Weighted clusters for the spin-1/2 ring-exchange model on the ruby lattice with centred squares, J = (1, 1, 1), K = 1

Spins 1/2 sit on the infinite ruby lattice with centred squares. Its 2D cell has nine sites (A1 to A6, B1 to B3), and A4(0,1) is A4 shifted by (0,1) cells. Each cell's 24 bonds form three symmetry classes:
class 1, J₁ = 1: A1–A3, A1–A5, A2–A4, A2–A6, A3–A5, A4–A6 (making triangles)
class 2, J₂ = 1: A1–A2, A1–A4(0,1), A2–A3(−1,0), A3–A6(0,1), A4–A5(−1,0), A5–A6 (making hexagons)
class 3, J₃ = 1: A1–B1, A1–B2, A2–B1, A2–B3(−1,0), A3–B2, A3–B3, A4–B2(0,−1), A4–B3(−1,0), A5–B1, A5–B3, A6–B1, A6–B2(0,−1) (spokes, making a connected net)
H = Σ J Sᵢ·Sⱼ + K Σ R counts each bond once, with K = 1 and ħ = 1. Each cell has a term R on the rings A1–A2–A6–A5, A1–A3–A6(0,1)–A4(0,1) and A2–A3(−1,0)–A5(−1,0)–A4. It is the cyclic permutation of the four spins plus its inverse. Bound the ground-state energy per site, e.

Bounds are rounded outwards (lower ones down, upper ones up). Gaps and percentages come from the printed numbers.

Let c₁, c₂, c₃ be the means of ⟨S·S⟩ over each class and r that of ⟨R⟩ over the rings. Then e = (2/3)c₁ + (2/3)c₂ + (4/3)c₃ + (1/3)r. One bond has S·S = −3/4, 1/4 at total spin 0, 1, with levels −0.75, 0.25. R lies between −2 and 2. Term by term, e ≥ −(8/3) × 0.75 − (1/3) × 2 > −2.6667.

Any state bounds e from above. These repeat a unit along the given cell vectors, perhaps with commuting or disjoint gates on top, so that interval arithmetic can evaluate them on the infinite lattice.
optimized unit | repeated by | e ≤
18 unentangled spins | (1,0) (1,−2) | −0.3064
one 14-site and one 13-site cluster | (1,1) (1,−2) | −0.6792
one 14-site and one 13-site cluster joined by six 4-site and one 3-site gate | (1,1) (1,−2) | −0.7010

For Anderson's cluster bound, spread one cell's total couplings, 6 for c₁, 6 for c₂, 12 for c₃ and 3 for r, over the matching terms in a cluster, to make an operator W. Averaged over its symmetry copies, ⟨W⟩ = 9e in the ground state, so e ≥ λ/9 for its lowest eigenvalue λ. The weights can be tuned, and other terms added with weights that cancel over equivalent places, since neither changes that average. These are six of 49 clusters tried with tuned weights, each the best trade-off of bound and simplicity in its size range, except V, picked as a weaker contrast:
I, B1 with its four neighbours and two further sites: B1, A1, A2, A6, A5, A3, B2
II, A1 with its six neighbours and two further sites: A1, A3, A5, B1, B2, A2, A4(0,1), A6, A6(0,1)
III, A1 with its six neighbours and four further sites: A1, A3, A5, B1, B2, A2, A4(0,1), A6, A6(0,1), A2(1,0), A4(1,0)
IV, a class-1 triangle with its nine neighbours: A1, A3, A5, B1, B2, B3, A2, A6, A2(1,0), A4(1,0), A4(0,1), A6(0,1)
V, B1 with its four neighbours and eight further sites: B1, A1, A2, A5, A6, B2, B3, B2(0,−1), B3(−1,0), A3(−1,0), A3(0,−1), A4(1,0), A4(0,1)
VI, a class-1 bond with seven of its eight neighbours and five further sites: A1, A3, A5, A4(0,1), A6(0,1), A2(0,1), B1, B3, A2, A2(1,0), A6, A4(1,0), B1(0,1), B3(−1,1)

The table has certified lower bounds on e, with the number of free weights in brackets. The gap is from a row's best bound to the best trial state's energy, relative to 0.7843, that state's depth below the infinite-temperature energy 1/12.
cluster | sites | bonds by class | equal weights | tuned weights | added pair terms | added four-site terms | gap | seconds
I | 7 | 4+2+6 | −1.3127 | −1.1719 (9) | −1.1614 (12) | −1.1284 (41) | 54% | 0.2
II | 9 | 5+4+8 | −1.1659 | −0.9853 (6) | −0.9772 (8) | −0.9229 (31) | 28% | 0.4
III | 11 | 6+6+8 | −1.0858 | −0.9217 (9) | −0.9146 (19) | not run | 27% | 0.6
IV | 12 | 6+6+12 | −1.0647 | −0.8980 (2) | none free | −0.8765 (5) | 22% | 0.5
V | 13 | 2+6+12 | −1.3334 | −1.1185 (3) | −1.1063 (6) | not run | 52% | 1
VI | 14 | 8+6+12 | −1.0765 | −0.9214 (12) | −0.9100 (28) | not run | 27% | 8
On IV, tuned weights close 46% of the gap from −1.0647, added pair terms none and added four-site terms 5.9%. The 12 sites of IV beat the 13 of V by 0.2298.

Number the sites of IV from 1 to 12. Each row's terms share its weight evenly.
for | terms | equal weight | mean in a ground state of that W | tuned weight
c₁ | 1–2, 1–3, 2–3 | 3 | −0.014 | 8.12
c₁ | 7–8, 9–10, 11–12 | 3 | −0.550 | −2.12
c₂ | 1–7, 1–11, 2–9, 2–12, 3–8, 3–10 | 6 | −0.190 | 6
c₃ | 1–4, 1–5, 2–5, 2–6, 3–4, 3–6 | 6 | −0.295 | 11.11
c₃ | 4–7, 4–8, 5–11, 5–12, 6–9, 6–10 | 6 | −0.097 | 0.89
r | 1–2–12–11, 1–7–8–3, 9–2–3–10 | 3 | −1.467 | 3
Equal weights let c₁ be −0.550 on 7–8 but −0.014 on the equivalent 1–2. Tuning gives these two terms the weights −0.71 and 2.7, and both means become −0.160 in a mixture of the tuned W's lowest states. For total Sᶻ = 0, 1, 2, 3, 4, W's lowest levels are −8.0816, −8.0816, −7.9265, −7.7347, −6.6364, and no other sector goes below the least of them. With these rounded weights, interval Cholesky factorization proves W ≥ −8.0816, so e ≥ −0.8980.

The best lower bound is the table's entry for IV with added four-site terms, whose certificate isn't printed. So −0.8765 ≤ e ≤ −0.7010, which is 0.3946 to 0.5701 below the unentangled state's −0.3064. Diagonalizing 18 sites with periods (1,0) (1,−2) gives an uncertified −0.8571.
uncertified mean | optimum of cluster IV | best trial state | difference × coefficient in e
c₁ | −0.1626 | −0.1695 | −0.0046
c₂ | −0.1941 | −0.1314 | 0.0418
c₃ | −0.1917 | −0.1801 | 0.0155
r | −1.1503 | −0.7812 | 0.1230
The last column adds up to 0.1757, which differs from cluster IV's gap of 0.1755 as its optimum's means are only approximate.

Retuning cluster IV, without added terms, at other values of K gives these bounds, beside its uncertified means:
K | e ≥ | c₁ | c₂ | c₃ | r
0.25 | −0.6151 | −0.17 | −0.20 | −0.22 | −0.99
0.5 | −0.7038 | −0.16 | −0.19 | −0.21 | −1.12
0.75 | −0.7993 | −0.16 | −0.19 | −0.21 | −1.17
1.25 | −0.9984 | −0.16 | −0.19 | −0.20 | −1.21
1.5 | −1.1004 | −0.16 | −0.19 | −0.19 | −1.23
2 | −1.3078 | −0.15 | −0.19 | −0.18 | −1.25
Used as a trial state at another K, the original ground state has energy e + ((1/3)r)(K − 1), which can't be below that row's bound. Since e ≤ −0.7010, K = 2 gives r ≥ (−1.3078 + 0.7010)/(1/3) ≥ −1.821 and K = 0.25 gives r ≤ (−0.6151 + 0.7010)/(−0.25) ≤ −0.343.